Density-matrix bounds for CH₃CHS as the C1–S bond stretches, (8e, 8o)

The model geometry is Cs, with these bond lengths in Å: C1–S 1.62; C1–C2 1.49; C1–H1 1.10; C2–H2 1.09; C2–H3, C2–H4 1.10. Angles: S–C1–C2 126°, H2–C2–C1 112°, H3–C2–C1 110°, H1–C1–C2 115°. Dihedrals: H3–C2–C1–S −122°, H2–C2–C1–S 0°, H1–C1–C2–H2 180°. From there C1–S is set to r = 1.4, 1.62, 1.9, 2.3, 2.8, 3.2 and 4.1 Å, the pieces moving rigidly. At each point H is the Coulomb Hamiltonian of 8 electrons in the 8 natural orbitals of a ¹A′ CASSCF/cc-pVDZ solution, with 12 inner orbitals (11 a′, 1 a″) kept full. This finite model is defined by its integrals in double precision, and its lower bounds say nothing about the continuum.

Orbitals at 1.62 Å (Cs labels; main atomic weights):
1 (a′): σ(C2–H3, C2–H4); H3/H4 1s 44%, C2 2p 35%
2 (a″): σ(C2–H3, C2–H4); C2 2p 55%, H3/H4 1s 42%
3 (a′): σ(C1–S); S 3p 51%, C1 2p 33%
4 (a″): π(C1–S); S 3p 59%, C1 2p 39%
5 (a″): π*(C1–S); C1 2p 56%, S 3p 40%
6 (a′): σ*(C1–S); S 3p 42%, C1 2p 24%, C1 2s 18%
7 (a′): σ*(C2–H3, C2–H4); H3/H4 1s 51%, C2 2s 23%
8 (a″): σ*(C2–H3, C2–H4); H3/H4 1s 53%, C2 2p 41%

E(r) is H's lowest singlet eigenvalue, in millihartree (mEh) from −475.574 hartree. The correlation energy will mean its depth below the restricted Hartree–Fock solution of H that is reached from Φ, the closed-shell determinant of these orbitals with most weight in that state. How do the lower bounds hold up along this path, and do MP2 or coupled cluster fall below them?

Energy bounds are rounded outwards (lower ones down, upper ones up), and MP2, CCSD and CCSD(T) energies towards E. The bounds' gaps, and the percentages that follow, come from the printed numbers.

⟨H⟩ is linear in the one- and two-electron density matrices (the moments), so its minimum under conditions that every state obeys is a lower bound, here certified in interval arithmetic. The minimizing moments are called the optimum. With annihilators a, occupations n = a†a and their total N, ⟨B†B⟩ ≥ 0 for any linear combination B of monomials aa (D), a†a† (Q) or a†a (G). For aaa (T1) or a†aa (T2), the three-electron terms cancel in ⟨B†B + BB†⟩ ≥ 0. The moments are spin-invariant, and obey the sum rules ⟨X(N − 8)⟩ = ⟨XS_z⟩ = 0 for X = 1 or a†a.

Full CI gives the trial state Ψ (¹A′), which is numerically exact, so the gaps below are the lower bounds' own slack.
r | natural occupations | weight of Φ | correlation energy | E ≤
1.4 Å | 1.98 1.98 1.98 1.95 0.05 0.02 0.02 0.01 | 0.95 | 77.1 | −21.407
1.62 Å | 1.98 1.98 1.97 1.92 0.08 0.03 0.02 0.02 | 0.93 | 90.5 | −91.298
1.9 Å | 1.98 1.98 1.95 1.85 0.15 0.05 0.02 0.02 | 0.88 | 111 | −63.653
2.3 Å | 1.98 1.98 1.86 1.66 0.34 0.14 0.02 0.02 | 0.76 | 133 | 11.518
2.8 Å | 1.98 1.98 1.58 1.27 0.73 0.42 0.02 0.02 | 0.48 | 136 | 66.025
3.2 Å | 1.98 1.98 1.34 1.10 0.90 0.66 0.02 0.02 | 0.32 | 143 | 79.519
4.1 Å | 1.98 1.98 1.09 1.02 0.98 0.91 0.02 0.02 | 0.21 | 154 | 85.222

Lower bounds, with each gap as a share of the correlation energy:
r | DQ | DQG | DQG+T1 | DQG+T1+T2
1.4 Å | −542 (675%) | −24.93 (4.6%) | −22.244 (1.1%) | −21.465 (0.075%)
1.62 Å | −842 (830%) | −96.18 (5.4%) | −92.606 (1.4%) | −91.437 (0.15%)
1.9 Å | −1004 (847%) | −71.34 (6.9%) | −66.16 (2.3%) | −64.102 (0.40%)
2.3 Å | −1049 (797%) | −0.37 (8.9%) | 7.07 (3.3%) | 10.129 (1.0%)
2.8 Å | −1022 (800%) | 55.70 (7.6%) | 62.40 (2.7%) | 65.011 (0.75%)
3.2 Å | −999 (754%) | 71.82 (5.4%) | 77.45 (1.4%) | 79.086 (0.30%)
4.1 Å | −973 (687%) | 80.32 (3.2%) | 84.011 (0.79%) | 85.115 (0.069%)
mean seconds | 0.1 | 0.2 | 0.5 | 3.8

Next is the DQG optimum, uncertified. An eigenvalue is the least value of a condition's mean square over B with coefficients of norm 1 (– if above −10⁻⁵).
r | DQG gap | largest difference from Ψ's occupations | T1 eigenvalue | T2 eigenvalue | gap closed by T1
1.4 Å | 3.523 | 0.0027 | −0.0044 | −0.011 | 76%
1.62 Å | 4.882 | 0.0068 | −0.0064 | −0.012 | 73%
1.9 Å | 7.687 | 0.014 | −0.012 | −0.016 | 67%
2.3 Å | 11.888 | 0.018 | −0.022 | −0.034 | 63%
2.8 Å | 10.325 | 0.035 | −0.037 | −0.062 | 65%
3.2 Å | 7.699 | 0.056 | −0.048 | −0.086 | 73%
4.1 Å | 4.902 | 0.034 | −0.053 | −0.091 | 75%

At 1.62 Å, Ψ has the leading weights |22220000⟩ 0.929, |22202000⟩ 0.033, |22111100⟩ 0.013 (digits are occupations of that point's natural orbitals, in order). The DQG optimum violates T1, for example on orbitals 2 [σ(C2–H3, C2–H4)], 4 [π(C1–S)], 5 [π*(C1–S)] and 8 [σ*(C2–H3, C2–H4)]. Take B₁ = a₈↑a₄↓a₄↑ and B₂ = a₅↑a₄↑a₂↓ (braces are anticommutators).
rounded mean of | Ψ | DQG
{B₁†, B₁} = n₄↑n₄↓n₈↑ + (1−n₄↑)(1−n₄↓)(1−n₈↑) = 1 − n₄↑ − n₄↓ − n₈↑ + n₄↑n₄↓ + n₄↑n₈↑ + n₄↓n₈↑ | 0.0428 | 0.0398
{B₂†, B₂} = n₂↓n₄↑n₅↑ + (1−n₂↓)(1−n₄↑)(1−n₅↑) | 0.0013 | −0.0003
{B₁†, B₂} = −[n₄↑ + (1−n₄↑)]a†₄↓a†₈↑a₅↑a₂↓ = −a†₄↓a†₈↑a₅↑a₂↓ | −0.0013 | −0.0071
The last column's −0.0003 for B₂ is already impossible, and the cross term makes it worse. For B = B₁ + 4B₂, ⟨B†B + BB†⟩ = 0.0398 − 16×0.0003 − 8×0.0071 = −0.0218, against 0.0532 in Ψ. Alone, this 2×2 block gives E ≥ −96.16, closing 0.4% of the gap.

That optimum also violates T2, for example on orbitals 4 [π(C1–S)], 5 [π*(C1–S)] and 8 [σ*(C2–H3, C2–H4)]. For B = a†₈↓a₅↑a₄↑, {B†, B} = n₄↑n₅↑(1−n₈↓) + (1−n₄↑)(1−n₅↑)n₈↓ = n₈↓ + n₄↑n₅↑ − n₄↑n₈↓ − n₅↑n₈↓ has the mean 0.0013 in Ψ, but −0.0012 in that optimum. Alone, this inequality gains next to nothing.

At 2.3 Å, where the DQG gap is largest in mEh, Ψ has the leading weights |22220000⟩ 0.763, |22202000⟩ 0.123, |22111100⟩ 0.046. The DQG optimum violates T1, for example on orbitals 3 [σ(C1–S)], 4 [π(C1–S)], 5 [π*(C1–S)] and 6 [σ*(C1–S)]. Take B₁ = a₆↓a₆↑a₃↑ and B₂ = a₆↑a₅↑a₄↓.
rounded mean of | Ψ | DQG
{B₁†, B₁} = n₃↑n₆↑n₆↓ + (1−n₃↑)(1−n₆↑)(1−n₆↓) = 1 − n₃↑ − n₆↑ − n₆↓ + n₃↑n₆↑ + n₃↑n₆↓ + n₆↑n₆↓ | 0.002 | 0.000
{B₂†, B₂} = n₄↓n₅↑n₆↑ + (1−n₄↓)(1−n₅↑)(1−n₆↑) | 0.002 | −0.003
{B₁†, B₂} = −[n₆↑ + (1−n₆↑)]a†₃↑a†₆↓a₅↑a₄↓ = −a†₃↑a†₆↓a₅↑a₄↓ | −0.002 | −0.008
The last column's −0.003 for B₂ is already impossible, and the cross term makes it worse. For B = B₁ + B₂, ⟨B†B + BB†⟩ = 0.000 − 0.003 − 2×0.008 = −0.019, against 0.000 in Ψ. Alone, this 2×2 block gives E ≥ 0.50, closing 7.3% of the gap.

That optimum also violates T2, for example on orbitals 3 [σ(C1–S)], 4 [π(C1–S)], 5 [π*(C1–S)] and 6 [σ*(C1–S)]. Take B₁ = a†₃↓a₅↑a₄↑ and B₂ = a†₅↓a₆↑a₅↑.
rounded mean of | Ψ | DQG
{B₁†, B₁} = (1−n₃↓)n₄↑n₅↑ + n₃↓(1−n₄↑)(1−n₅↑) = n₃↓ − n₃↓n₄↑ − n₃↓n₅↑ + n₄↑n₅↑ | 0.002 | 0.001
{B₂†, B₂} = n₅↑(1−n₅↓)n₆↑ + (1−n₅↑)n₅↓(1−n₆↑) | 0.002 | −0.001
{B₁†, B₂} = −[n₅↑ + (1−n₅↑)]a†₄↑a†₅↓a₆↑a₃↓ = −a†₄↑a†₅↓a₆↑a₃↓ | −0.002 | −0.008
The last column's −0.001 for B₂ is already impossible, and the cross term makes it worse. For B = B₁ + B₂, ⟨B†B + BB†⟩ = 0.001 − 0.001 − 2×0.008 = −0.016, against 0.000 in Ψ. Alone, this 2×2 block gives E ≥ 0.12, closing 4.1% of the gap.

At 4.1 Å, Ψ has the leading weights |22111100⟩ 0.242, |22220000⟩ 0.211, |22202000⟩ 0.201. The DQG optimum violates T2, for example on orbitals 3 [σ(C1–S)], 4 [π(C1–S)], 5 [π*(C1–S)] and 6 [σ*(C1–S)]. Take B₁ = a†₄↓a₅↑a₃↑ and B₂ = a†₃↓a₆↑a₃↑.
rounded mean of | Ψ | DQG
{B₁†, B₁} = n₃↑(1−n₄↓)n₅↑ + (1−n₃↑)n₄↓(1−n₅↑) = n₄↓ − n₃↑n₄↓ + n₃↑n₅↑ − n₄↓n₅↑ | 0.375 | 0.485
{B₂†, B₂} = n₃↑(1−n₃↓)n₆↑ + (1−n₃↑)n₃↓(1−n₆↑) | 0.164 | 0.035
{B₁†, B₂} = −[n₃↑ + (1−n₃↑)]a†₃↓a†₅↑a₆↑a₄↓ = −a†₃↓a†₅↑a₆↑a₄↓ | −0.248 | −0.187
For B = B₁ + 2B₂, the last column gives ⟨B†B + BB†⟩ = 0.485 + 4×0.035 − 4×0.187 = −0.123, against 0.039 in Ψ. Alone, this 2×2 block, the better of two tried, gives E ≥ 80.38, closing 1.2% of the gap.

MP2, CCSD (iterated from the CISD amplitudes) and CCSD(T) are floating-point values for the same H, on the restricted Hartree–Fock solution that Φ relaxes to. A value below a lower bound is marked with the first rung that shows it. A – means that the method was not run, the reference being too poor, or did not converge. Unmarked values lie above E.
r | HOMO–LUMO gap (hartree) | MP2 | CCSD | CCSD(T)
1.4 Å | 0.65 | −1.5 | −21.19 | −21.270
1.62 Å | 0.52 | −67.9 | −90.59 | −90.95
1.9 Å | 0.41 | −33.0 | −61.0 | −62.86
2.3 Å | 0.34 | 85.4 | 22.7 | 6.8 < DQG+T1
2.8 Å | 0.38 | 168.9 | 76.4 | 55.8 < DQG+T1
3.2 Å | 0.36 | 192.6 | – | –
4.1 Å | 0.32 | 210.9 | – | –
CCSD(T) is below this H's exact energy at 2.3 Å and 2.8 Å, at 2.8 Å by at least 65.011 − 55.8 = 9.211 mEh (6.8% of the correlation energy).

One point's lower bound and another's upper bound enclose E(4.1 Å) − E(1.62 Å), which the trial energies put at 176.52.
conditions | at least | at most | width over that
DQG | 80.32 − (−91.298) = 171.618 | 85.222 − (−96.18) = 181.402 | 5.5%
DQG+T1 | 84.011 − (−91.298) = 175.309 | 85.222 − (−92.606) = 177.828 | 1.4%
DQG+T1+T2 | 85.115 − (−91.298) = 176.413 | 85.222 − (−91.437) = 176.659 | 0.14%
DQG proves that 1.62 Å is the lowest of these points in this orbital space, whereas DQ cannot rule out 1.4 Å, 1.9 Å, 2.3 Å, 2.8 Å, 3.2 Å or 4.1 Å.